Proving Temple's hypothesis for ¹Σ⁺, ³Σ⁺ and ³Π in BHe₂⁷⁺ (line with spacings R and 2R, R = 0.8 bohr)

Two electrons move in the continuum around fixed nuclei: He(1), B and He(2) lie on a line in that order, with spacings R and 2R, where R = 0.8. In atomic units Ĥ = h₁ + h₂ + 1/r₁₂, with h = −∇²/2 − 2/r_He(1) − 5/r_B − 2/r_He(2). Energies omit the nuclear repulsion, 10/0.8 + 10/1.6 + 4/2.4 ≈ 20.417. The point group is C∞v, of whose rotations about the z axis only multiples of 45° are used to sort the states. In each of the sectors ¹Σ⁺ (totally symmetric), ³Σ⁺ and ³Π (transforming like x), the levels are E₀ ≤ E₁ ≤ …, with each multiplet counted once. How much repulsion must a bound on E₁ keep for Temple's inequality to bound E₀?

Bounds are rounded outwards (lower ones and ρ down, upper ones up). Gaps and widths come from the printed numbers, and the gaps are rounded up.

For a normalized ψ of K symmetrized correlated Gaussians, λ = ⟨Ĥ⟩ is an upper bound and r = (Ĥ − λ)ψ is the residual. If λ < ρ ≤ E₁, then (Ĥ − E₀)(Ĥ − ρ) ≥ 0, which gives Temple's E₀ ≥ λ − ‖r‖²/(ρ − λ). Even with half its kinetic energy, h is certified to stay above −32. So with T the electrons' kinetic energy and any s > 0, Ĥ + c ≥ (T + s)/2 for c = 64 + s/2. Dividing the product by Ĥ + c discounts the residual's short wavelengths, and gives the weighted bound E₀ ≥ λ − μ(ρ + c)/(ρ − λ) for a certified μ ≥ 2⟨r|(T + s)⁻¹|r⟩. Both norms are rounded up far enough to cover the rounding of λ.

The states of h below −2.88 are counted by the eigenvalues above 1 of its Birman–Schwinger kernel. Expanding that in 1518 Sturmians, with a bound on the rest, shows that eigenvalue number 16 is at most 0.96, so there are only 15: 7×σ + 3×π + δ. Gaussian orbitals |i⟩ approximate those, and 3×π + 6×σ + δ more, marked °, allow for correlation. Bounds on their residuals prove h ≥ Σ eᵢ|i⟩⟨i| − 2.88(1 − P), where P projects on all 29. These are the main ones used below, with their radius about the centre of charge, their mean inverse distance from each kind of centre (which shows where they sit) and their e:

orbital | √⟨r²⟩ | ⟨1/r_He(1)⟩ | ⟨1/r_B⟩ | ⟨1/r_He(2)⟩ | e
1σ | 0.400 | 1.29 | 4.98 | 0.62 | −16.281
2σ | 1.02 | 2.49 | 1.52 | 0.49 | −7.983
3σ | 1.20 | 0.64 | 1.12 | 1.45 | −6.484
1π | 0.962 | 1.03 | 1.42 | 0.57 | −6.186
4σ | 1.4 | 0.67 | 1.02 | 1.44 | −5.024
2π | 1.5 | 0.75 | 0.78 | 0.70 | −3.944
5σ | 1.6 | 1.00 | 0.96 | 0.65 | −3.891
6σ | 2.0 | 0.90 | 0.77 | 0.46 | −3.509
3π | 2.0 | 0.64 | 0.77 | 0.46 | −3.321
4π° | 1.4 | 1.46 | 1.06 | 0.55 | −2.263
9σ° | 1.6 | 0.92 | 1.08 | 0.74 | −1.744
5π° | 1.4 | 0.82 | 1.29 | 0.61 | −1.460
10σ° | 1.5 | 1.33 | 2.11 | 0.53 | −1.090
6π° | 0.92 | 1.13 | 2.71 | 0.62 | −0.043
13σ° | 0.77 | 1.80 | 5.57 | 0.67 | 6.571

Without repulsion a configuration has its bare energy, the sum of its e. A state with an electron outside P is only known to lie above −16.281 − 2.88 = −19.161, a ceiling on every bound from these orbitals. Bazley's projection restores part of the repulsion: by Cauchy–Schwarz, 1/r₁₂ is at least the operator that is (Q r₁₂ Q)⁻¹ on a set Q of configurations and 0 elsewhere, so that replacement lowers every level. A bound is set either by an eigenvalue of the matrix inside Q or by something left outside. Q starts from the lowest two configurations. Each later step adds the lowest one outside if that holds the bound down, and otherwise the one that gains most at that step. The first few give a certificate: with their bare energies D on a diagonal and a rounded matrix M ≥ Q r₁₂ Q, completing squares in D + M⁻¹ − x leaves as many negative ones as there are eigenvalues below x. That is done with the exact M⁻¹ and shown rounded, without terms under 0.0005, and rounding M and x can leave it a little below the table's row for the same configurations. The conclusions use each table's last row, and not these short certificates. Each table also shows how far below λ the two bounds on E₀ fall with that ρ, rounded up.

¹Σ⁺ has 13·14/2 (σ⊗σ) + 6·7/2 (π⊗π) + 2·3/2 (δ⊗δ) = 115 configurations. With K = 128 (6.5 s), λ = −29.6051617, ‖r‖² = 3.32, s = 20, c = 74 and μ = 9.28×10⁻⁶.

added to Q | its bare energy | ρ set by | ρ | ρ − λ | Temple gap | weighted gap
nothing |  | 1σ 2σ | −24.264 | 5.3411617 | 0.622 | 0.0000865
(1σ)² | −16.281 − 16.281 = −32.562 | 1σ 2σ | −24.264 | 5.3411617 | 0.622 | 0.0000865
1σ 2σ | −16.281 − 7.983 = −24.264 | Q's matrix | −23.061 | 6.5441617 | 0.508 | 0.0000723
1σ 10σ° | −16.281 − 1.090 = −17.371 | Q's matrix | −23.032 | 6.5731617 | 0.506 | 0.0000720
1σ 6σ | −16.281 − 3.509 = −19.790 | Q's matrix | −22.987 | 6.6181617 | 0.502 | 0.0000716
1σ 5σ | −16.281 − 3.891 = −20.172 | Q's matrix | −22.953 | 6.6521617 | 0.500 | 0.0000713
1σ 13σ° | −16.281 + 6.571 = −9.710 | Q's matrix | −22.930 | 6.6751617 | 0.498 | 0.0000710
all 115 |  | Q's matrix | −22.853 | 6.7521617 | 0.492 | 0.0000703

Dropping the repulsion already gives ρ > λ. For the first three, with x = −23.035:

rows of M | rows of M⁻¹, to four decimals | diagonal of D + M⁻¹ − x
0.440  −0.079  −0.043 | 2.3265  0.2367  0.1159 | −7.2005
−0.079  0.851  −0.152 | 0.2367  1.2270  0.1675 | −0.0020
−0.043  −0.152  1.174 | 0.1159  0.1675  0.8777 | 6.5417

The quadratic form is about −7.200(v₁ − 0.033v₂ − 0.016v₃)² + 6.544(v₃ + 0.026v₂)² + 0.0013v₂². Outside Q nothing is below 1σ 3σ at −22.765, so E₁ ≥ −23.035, against the table's −23.032.

³Σ⁺ has 13·12/2 (σ⊗σ) + 6·5/2 (π⊗π) + 2·1/2 (δ⊗δ) = 94 configurations. With K = 256 (24 s), λ = −23.037492, ‖r‖² = 2.20, s = 20, c = 74 and μ = 1.26×10⁻⁵.

added to Q | its bare energy | ρ set by | ρ | ρ − λ | Temple gap | weighted gap
nothing |  | 1σ 3σ | −22.765 | 0.272492 | 8.08 | 0.002370
1σ 2σ | −16.281 − 7.983 = −24.264 | 1σ 3σ | −22.765 | 0.272492 | 8.08 | 0.002370
1σ 3σ | −16.281 − 6.484 = −22.765 | Q's matrix | −21.990 | 1.047492 | 2.11 | 0.000626
1σ 4σ | −16.281 − 5.024 = −21.305 | Q's matrix | −21.974 | 1.063492 | 2.07 | 0.000617
1σ 5σ | −16.281 − 3.891 = −20.172 | Q's matrix | −21.963 | 1.074492 | 2.05 | 0.000611
1σ 6σ | −16.281 − 3.509 = −19.790 | Q's matrix | −21.953 | 1.084492 | 2.03 | 0.000605
1σ 9σ° | −16.281 − 1.744 = −18.025 | Q's matrix | −21.945 | 1.092492 | 2.02 | 0.000601
all 94 |  | Q's matrix | −21.912 | 1.125492 | 1.96 | 0.000584

Dropping the repulsion already gives ρ > λ. For the first three, with x = −21.975:

rows of M | rows of M⁻¹, to four decimals | diagonal of D + M⁻¹ − x
0.923  −0.011  0.081 | 1.0889  −0.0042  −0.0625 | −1.2001
−0.011  1.291  −0.279 | −0.0042  0.8087  0.1579 | 0.0187
0.081  −0.279  1.431 | −0.0625  0.1579  0.7331 | 1.4031

The quadratic form is about 1.403(v₃ − 0.045v₁ + 0.113v₂)² − 1.203(v₁ − 0.002v₂)² + 0.0009v₂². Outside Q nothing is below 1σ 5σ at −20.172, so E₁ ≥ −21.975, against the table's −21.974.

³Π has 13·6 (σ⊗π) + 6·2 (π⊗δ) = 90 configurations. With K = 256 (26 s), λ = −21.25993, ‖r‖² = 3.65, s = 20, c = 74 and μ = 6.32×10⁻⁵. This ψ also reaches ³Φ, which Bazley's bound puts above −19.161.

added to Q | its bare energy | ρ set by | ρ | ρ − λ | Temple gap | weighted gap
nothing |  | 1σ 2π | −20.225 | 1.03493 | 3.53 | 0.00329
1σ 1π | −16.281 − 6.186 = −22.467 | 1σ 2π | −20.225 | 1.03493 | 3.53 | 0.00329
1σ 2π | −16.281 − 3.944 = −20.225 | 1σ 3π | −19.602 | 1.65793 | 2.21 | 0.00208
1σ 3π | −16.281 − 3.321 = −19.602 | Q's matrix | −19.560 | 1.69993 | 2.15 | 0.00203
1σ 5π° | −16.281 − 1.460 = −17.741 | Q's matrix | −19.538 | 1.72193 | 2.12 | 0.00200
1σ 4π° | −16.281 − 2.263 = −18.544 | Q's matrix | −19.523 | 1.73693 | 2.11 | 0.00199
1σ 6π° | −16.281 − 0.043 = −16.324 | Q's matrix | −19.516 | 1.74393 | 2.10 | 0.00198
all 90 |  | Q's matrix | −19.506 | 1.75393 | 2.09 | 0.00197

Dropping the repulsion already gives ρ > λ. For the first three, with x = −19.561:

rows of M | rows of M⁻¹, to four decimals | diagonal of D + M⁻¹ − x
0.949  −0.043  −0.270 | 1.0999  0.0197  0.1591 | −1.8061
−0.043  1.506  0.111 | 0.0197  0.6673  −0.0371 | 0.0033
−0.270  0.111  1.853 | 0.1591  −0.0371  0.5651 | 0.5241

The quadratic form is about −1.806(v₁ − 0.011v₂ − 0.088v₃)² + 0.538(v₃ − 0.066v₂)² + 0.0012v₂². Outside Q nothing is below the ceiling at −19.161, so E₁ ≥ −19.561, against the table's −19.560.

Below, E₀ is enclosed by λ and the smallest gap. Separate Ritz calculations bound E₁ from above. The width of E₀'s enclosure is given relative to the ionization energy (the ion's ground energy, from a separate trial function, less this level's upper bound: −16.278 + 29.605 = 13.327 for ¹Σ⁺, −16.278 + 23.037 = 6.759 for ³Σ⁺, −16.278 + 21.259 = 4.981 for ³Π).

sector | leading configurations of E₀ → E₁ (uncertified) | E₀ | width | E₁ | E₁ − E₀
¹Σ⁺ | (1σ)² (98%) → 1σ 2σ (97%) | [−29.6052320, −29.6051617] | 0.00053% | [−22.853, −22.778] | [6.752, 6.828]
³Σ⁺ | 1σ 2σ (over 99%) → 1σ 3σ (97%) | [−23.038076, −23.037492] | 0.0086% | [−21.912, −21.901] | [1.125, 1.138]
³Π | 1σ 1π (98%) → 1σ 2π (99%) | [−21.26190, −21.25993] | 0.040% | [−19.506, −19.469] | [1.753, 1.793]

The second Ritz value of ψ's Gaussians, −22.740 in ¹Σ⁺ and −21.899 in ³Σ⁺, is above E₁ and would be a false ρ. The lowest triplet is ³Σ⁺, as the same methods give ³Π ≥ −21.26190 and at least −19.161 in every other sector.